Two-electron density-matrix bounds for 1,2,5-thiadiazole (C₂H₂N₂S), (12e, 12o)

The model geometry is planar C2v, with these bond lengths in Å: C1–C2 1.41; C1–N2, C2–N1 1.31; each N–S 1.62; C1–H1, C2–H2 1.07. Angles: N2–C1–C2 113°, H1–C1–C2 127°. H is the Coulomb Hamiltonian of 12 electrons in the 12 natural orbitals of a ¹A₁ CASSCF/def2-SVP solution, with 16 inner orbitals (9 a₁, 2 b₁, 5 b₂) kept full. This finite model is defined by its integrals in double precision, and its lower bounds say nothing about the continuum.

Orbitals (C2v labels; main atomic weights):
1 (a₁): σ(C–H); C 2p 38%, H 1s 35%
2 (b₂): σ(C–H); H 1s 43%, C 2p 38%
3 (a₁): σ(N–S); S 3p 46%, N 2p 34%
4 (b₂): σ(N–S); N 2p 64%, S 3p 28%
5 (b₁): π(C–C, C–N); C 2p 73%, N 2p 26%
6 (a₂): π(C–N); N 2p 76%, C 2p 23%
7 (b₁): π*(C–N, N–S); N 2p 60%, C 2p 25%
8 (a₂): π*(C–C, C–N); C 2p 75%, N 2p 24%
9 (a₁): σ*(N–S); N 2p 38%, S 3p 33%
10 (b₂): σ*(N–S); S 3p 54%, N 2p 22%, non-valence 10%
11 (a₁): σ*(C–H); H 1s 55%, C 2p 22%
12 (b₂): σ*(C–H); H 1s 54%, C 2p 25%

The determinant Φ with occupations |222222000000⟩ lies at −583.0068 hartree. E is H's lowest singlet eigenvalue, in millihartree (mEh) from there, and −E will be called the correlation energy. How closely does each positivity condition bound E, and what does it forbid?

Energy bounds are rounded outwards (lower ones down, upper ones up). The gaps and percentages that follow come from the printed numbers, and are rounded down where marked ≥.

⟨H⟩ is linear in the one- and two-electron density matrices (the moments), so its minimum under conditions that every state obeys is a lower bound, here certified in interval arithmetic. The minimizing moments are called the optimum. With annihilators a, occupations n = a†a and their total N, ⟨B†B⟩ ≥ 0 for any linear combination B of monomials aa (D), a†a† (Q) or a†a (G). For aaa (T1) or a†aa (T2), the three-electron terms cancel in ⟨B†B + BB†⟩ ≥ 0. The moments are spin-invariant, and obey the sum rules ⟨X(N − 12)⟩ = ⟨XS_z⟩ = 0 for X = 1 or a†a. So the 12 electrons form 21 singlet and 45 triplet pairs, as do the 12 holes. The 1,446 distinct moments fill blocks of these sizes.
operators | A₁ | A₂ | B₁ | B₂
D, Q, spin 0 | 26 | 16 | 16 | 20
D, Q, spin 1 | 14 | 16 | 16 | 20
G, spin 0 | 40 | 32 | 32 | 40
G, spin 1 | 40 | 32 | 32 | 40
T1, spin 1/2 | 148 | 138 | 138 | 148
T1, spin 3/2 | 52 | 58 | 58 | 52
T2, spin 1/2 | 448 | 416 | 416 | 448
T2, spin 3/2 | 200 | 196 | 196 | 200

H couples Φ by V = 118 mEh to a function with occupations |222211110000⟩ that lies Δ = 942 above it, so those two alone reach about Δ/2 − √(V² + Δ²/4) = −15. Full CI (57,008 ¹A₁ functions) gives a state Ψ with the leading weights |222222000000⟩ 0.891, |222211110000⟩ 0.024, |222220200000⟩ 0.022, |222121101000⟩ 0.0072, |222202020000⟩ 0.0068, |221122001100⟩ 0.0058 and occupations 1.983, 1.982, 1.980, 1.972, 1.948, 1.907, 0.094, 0.051, 0.028, 0.019, 0.018, 0.017. Ψ proves E ≤ −143.888 and is numerically exact, so a lower bound's gap to that is its own slack. Among cheaper upper bounds, CISD (193 functions) gives −132.9, CISDT (1,523 functions) gives −133.7 and CISDTQ (7,174 functions) gives −143.51.

In the ladder, Pauli caps each spin orbital at one electron. An eigenvalue is the least value of a condition's mean square over B with coefficients of norm 1, and the last column has those below −10⁻⁵ of the next two conditions, at each optimum.
conditions | E ≥ | gap | gap over −E | seconds | eigenvalues
D | −9251 | 9107.112 | 6329% | 2.2 | Q −3.1, G −21
D+Pauli | −7379 | 7235.112 | 5028% | 2.5 | Q −1.0, G −10
DQ | −3277 | 3133.112 | 2177% | 2.1 | G −5.0, T1 −0.50
DG | −168.5 | 24.612 | 17% | 3.2 | Q −0.038, T1 −0.040
DQG | −163.46 | 19.572 | 14% | 3.7 | T1 −0.0097, T2 −0.018
DQG+T1 | −150.37 | 6.482 | 4.5% | 9.0 | T2 −0.0054
DQG+T2 | −144.595 | 0.707 | 0.49% | 89 | –
DQG+T1+T2 | −144.595 | 0.707 | 0.49% | 97 | –

D alone lets orbital 1 [σ(C–H)] hold 3.66 electrons, and Pauli closes 21% of the D gap.

The D+Pauli optimum violates Q, for example on orbitals 2 [σ(C–H)] and 4 [σ(N–S)]. For B = a†₂↑a†₄↑, B†B = (1−n₂↑)(1−n₄↑) = 1 − n₂↑ − n₄↑ + n₂↑n₄↑ has the rounded mean 0.000 in Ψ, but −0.916 in that optimum. In all, Q closes 57% of the D+Pauli gap. Imposing this inequality alone gains next to nothing. All of Q on these 2 orbitals gives E ≥ −7125, or 6.2% of the gain from Q.

The DQ optimum violates G, for example on orbitals 5 [π(C–C, C–N)] and 7 [π*(C–N, N–S)]. For B = a†₅↑a₇↑, B†B = (1−n₅↑)n₇↑ = n₇↑ − n₅↑n₇↑ has the mean 0.015 in Ψ, but −1.833 in that optimum. In all, G closes 99.4% of the DQ gap. Imposing this inequality alone gives E ≥ −3271, or 0.2% of the gain from G. All of G on these 2 orbitals gives E ≥ −3270, or 0.2% of that gain.

The DG optimum violates Q, for example on orbitals 3 [σ(N–S)], 6 [π(C–N)] and 7 [π*(C–N, N–S)]. Take B₁ = a†₇↑a†₇↓, B₂ = a†₆↑a†₆↓ and B₃ = a†₃↑a†₃↓.
rounded mean of | Ψ | DG
B₁†B₁ = (1−n₇↑)(1−n₇↓) = 1 − n₇↑ − n₇↓ + n₇↑n₇↓ | 0.934 | 0.939
B₂†B₂ = (1−n₆↑)(1−n₆↓) = 1 − n₆↑ − n₆↓ + n₆↑n₆↓ | 0.028 | 0.026
B₃†B₃ = (1−n₃↑)(1−n₃↓) = 1 − n₃↑ − n₃↓ + n₃↑n₃↓ | 0.003 | 0.006
B₁†B₂ = a₇↓a₇↑a†₆↑a†₆↓ = a†₆↑a†₆↓a₇↓a₇↑ | −0.150 | −0.159
B₁†B₃ = a₇↓a₇↑a†₃↑a†₃↓ = a†₃↑a†₃↓a₇↓a₇↑ | −0.005 | −0.031
B₂†B₃ = a₆↓a₆↑a†₃↑a†₃↓ = a†₃↑a†₃↓a₆↓a₆↑ | 0.001 | −0.007
For B = B₁ + 4B₂ + 3B₃, the last column gives ⟨B†B⟩ = 0.939 + 16×0.026 + 9×0.006 − 8×0.159 − 6×0.031 − 24×0.007 = −0.217, against 0.203 in Ψ. In all, Q closes 20% of the DG gap. Imposing this 3×3 block alone gains next to nothing. All of Q on these 3 orbitals gains next to nothing.

The DQG optimum violates T1, for example on orbitals 5 [π(C–C, C–N)], 6 [π(C–N)] and 8 [π*(C–C, C–N)]. Take B₁ = a₈↑a₆↓a₆↑ and B₂ = a₈↑a₅↓a₅↑ (braces are anticommutators).
rounded mean of | Ψ | DQG
{B₁†, B₁} = n₆↑n₆↓n₈↑ + (1−n₆↑)(1−n₆↓)(1−n₈↑) = 1 − n₆↑ − n₆↓ − n₈↑ + n₆↑n₆↓ + n₆↑n₈↑ + n₆↓n₈↑ | 0.0321 | 0.0253
{B₂†, B₂} = n₅↑n₅↓n₈↑ + (1−n₅↑)(1−n₅↓)(1−n₈↑) | 0.0080 | 0.0061
{B₁†, B₂} = [n₈↑ + (1−n₈↑)]a†₆↑a†₆↓a₅↓a₅↑ = a†₆↑a†₆↓a₅↓a₅↑ | 0.0137 | 0.0168
In the last column the cross term's size exceeds the Cauchy–Schwarz limit √(0.0253×0.0061) = 0.0124. For B = B₁ − 2B₂, ⟨B†B + BB†⟩ = 0.0253 + 4×0.0061 − 4×0.0168 = −0.0175, against 0.0093 in Ψ. In all, T1 closes 67% of the DQG gap. Imposing this 2×2 block alone gives E ≥ −163.41, or 0.4% of the gain from T1. All of T1 on these 3 orbitals gives E ≥ −163.37, or 0.7% of that gain.

The DQG optimum violates T2, for example on orbitals 5 [π(C–C, C–N)], 6 [π(C–N)], 7 [π*(C–N, N–S)] and 8 [π*(C–C, C–N)]. Take B₁ = a†₈↓a₇↑a₅↑ and B₂ = a†₈↓a₈↑a₆↑.
rounded mean of | Ψ | DQG
{B₁†, B₁} = n₅↑n₇↑(1−n₈↓) + (1−n₅↑)(1−n₇↑)n₈↓ = n₈↓ + n₅↑n₇↑ − n₅↑n₈↓ − n₇↑n₈↓ | 0.0366 | 0.0322
{B₂†, B₂} = n₆↑n₈↑(1−n₈↓) + (1−n₆↑)(1−n₈↑)n₈↓ | 0.0075 | 0.0005
{B₁†, B₂} = [(1−n₈↓) + n₈↓]a†₅↑a†₇↑a₈↑a₆↑ = a†₅↑a†₇↑a₈↑a₆↑ | −0.0136 | −0.0122
In the last column the cross term's size exceeds the Cauchy–Schwarz limit √(0.0322×0.0005) = 0.0040. For B = B₁ + 2B₂, ⟨B†B + BB†⟩ = 0.0322 + 4×0.0005 − 4×0.0122 = −0.0146, against 0.0122 in Ψ. In all, T2 closes 96% of the DQG gap. Imposing this 2×2 block alone gives E ≥ −163.30, or 0.8% of the gain from T2. All of T2 on these 4 orbitals gives E ≥ −161.85, or 8.5% of that gain.

T2 closes 89% of the DQG+T1 gap. Its eigenvalue −0.0054 at that optimum belongs to B = 0.54 a†₇↓a₇↑a₆↓ + 0.43 n₇↑a₆↑ + 0.26 a†₆↑a₇↑a₅↑ + 0.20 n₆↓a₆↑ − 0.17 a†₈↓a₇↓a₅↑ + …

The optima's moments, here and above, are uncertified. In this selection, n with no arrow counts both spins, and S is an orbital's spin.
rounded mean of | Ψ | DQG+T1+T2 | DQG+T1 | DQG | DQ
n₁ | 1.983 | 1.983 | 1.982 | 1.980 | 1.000
n₂ | 1.982 | 1.982 | 1.979 | 1.979 | 1.000
n₃ | 1.980 | 1.980 | 1.977 | 1.975 | 1.000
n₄ | 1.972 | 1.972 | 1.968 | 1.969 | 1.000
n₅ | 1.948 | 1.948 | 1.947 | 1.938 | 1.000
n₆ | 1.907 | 1.907 | 1.906 | 1.900 | 1.000
n₇ | 0.094 | 0.095 | 0.100 | 0.101 | 1.000
n₈ | 0.051 | 0.052 | 0.052 | 0.062 | 1.000
n₉ | 0.028 | 0.029 | 0.031 | 0.032 | 1.000
n₁₀ | 0.019 | 0.019 | 0.020 | 0.024 | 1.000
n₁₁ | 0.018 | 0.018 | 0.019 | 0.021 | 1.000
n₁₂ | 0.017 | 0.017 | 0.018 | 0.020 | 1.000
a†₇↑a†₇↓a₆↓a₆↑ | −0.150 | −0.149 | −0.150 | −0.150 | 0.129
a†₈↑a†₈↓a₅↓a₅↑ | −0.086 | −0.086 | −0.089 | −0.104 | 0.133
a†₇↑a†₇↓a₅↓a₅↑ | −0.060 | −0.060 | −0.063 | −0.078 | −0.150
S₇·S₈ | −0.015 | −0.015 | −0.013 | −0.011 | −0.424
S₅·S₆ | −0.015 | −0.015 | −0.013 | −0.010 | −0.440

So −144.595 ≤ E ≤ −143.888. CISD provably holds at least 132.9/163.46 ≥ 81.3% of the correlation energy by DQG, and 132.9/144.595 ≥ 91.9% by DQG+T1+T2.